Two electrons in an oblate quantum dot

Two electrons in a trap with frequencies 1, 1 and 1.2 have the relative Hamiltonian H = p² + ¼[x² + y² + 1.44z²] + λ/r on ℝ³, in oscillator units, with λ = 6. E₁ ≤ E₂ ≤ … are its singlet levels that are odd in z, with angular momentum 1 about that axis.

Bounds, including ρ, are rounded outwards (lower ones down, upper ones up). Gaps come from the printed numbers.

At λ = 0, the levels 1.2(i + ½) + (j + 1), with i odd and j = 1, 3, …, begin with 3.8 at (1, 1), 5.8 at (1, 3), 6.2 at (3, 1), 7.8 at (1, 5), 8.2 at (3, 3), 8.6 at (5, 1) and 9.8 at (1, 7). The tangent 6/r ≥ 9/2.93 − 3r²/2.93³ takes 0.4771 off each squared trap frequency, leaving modes 0.9813 and 0.7231. So E₁ ≥ 5.989 from 3.0717 + 1.5 × 0.9813 + 2 × 0.7231 and E₂ ≥ 7.436 from 3.0717 + 1.5 × 0.9813 + 4 × 0.7231.

Trial functions are rᵏ Y(l, m = 1) exp(−0.275r²), with θ the angle from the z axis and |l| ≤ k ≤ D. H sends rᵏ to [l(l + 1) − k(k + 1)]rᵏ⁻² + λrᵏ⁻¹ + (1.1k + 1.65)rᵏ + (−0.0525 + 0.11 cos²θ)rᵏ⁺², and between l = 2, 4 and 6, cos²θ has diagonal 3/7, 37/77, 27/55 and couplings √(8/147) and √(280/4719).

Levels rise with λ, and if Eₙ₊₁ ≥ ρ, a state with mean η < ρ and variance σ² proves Eₙ ≥ η − σ²/(ρ − η). So start from E₇ ≥ 9.8, and raise λ while the Ritz value of E₆ (D = 28) stays under that.
λ | Ritz values just below η | η − σ²/(ρ − η) | from here on
3.5 | 7.05, 7.48, 8.92, 9.31 | 9.7601 − (3.0×10⁻²⁵)/(9.8 − 9.7601) | E₆ ≥ 9.76
4.8 | 5.77, 7.48, 7.94, 9.32 | 9.7096 − (2.7×10⁻²⁴)/(9.76 − 9.7096) | E₅ ≥ 9.709
6 | 6.22, 7.87, 8.36 | 9.6678 − (1.6×10⁻²³)/(9.709 − 9.6678) | E₄ ≥ 9.667

At λ = 6, take ρ = 9.667. On the lowest three Ritz vectors, each negative eigenvalue μ of H − ρ against (H − ρ)² gives one of Lehmann's lower bounds ρ + 1/μ, from E₃ down. E₁'s gap is relative to its Coulomb shift 2.42.
D | functions | E₃ | E₂ | E₁ | σ² for E₁ | gap | time
4 | 4 | [8.17, 8.44] | [7.75, 8.06] | [6.2148, 6.2210] | 0.018 | 0.26% | 8 ms
6 | 9 | [8.3595, 8.3656] | [7.864, 7.877] | [6.216172, 6.216250] | 0.00026 | 0.0032% | 10 ms
8 | 16 | [8.364121, 8.364196] | [7.87073, 7.87100] | [6.21620261, 6.21620329] | 2.3×10⁻⁶ | 2.8×10⁻⁵% | 10 ms
12 | 36 | [8.364182944, 8.364182948] | [7.870913214, 7.870913240] | [6.216202986, 6.216202987] | 8.0×10⁻¹¹ | 4.1×10⁻⁸% | 20 ms
For E₁ alone, ρ = 7.436 would have served too. E₁'s trial state has weights 0.9803, 0.0195, 0.0002 in l = 2, 4, 6, and under 0.0001 in each other l.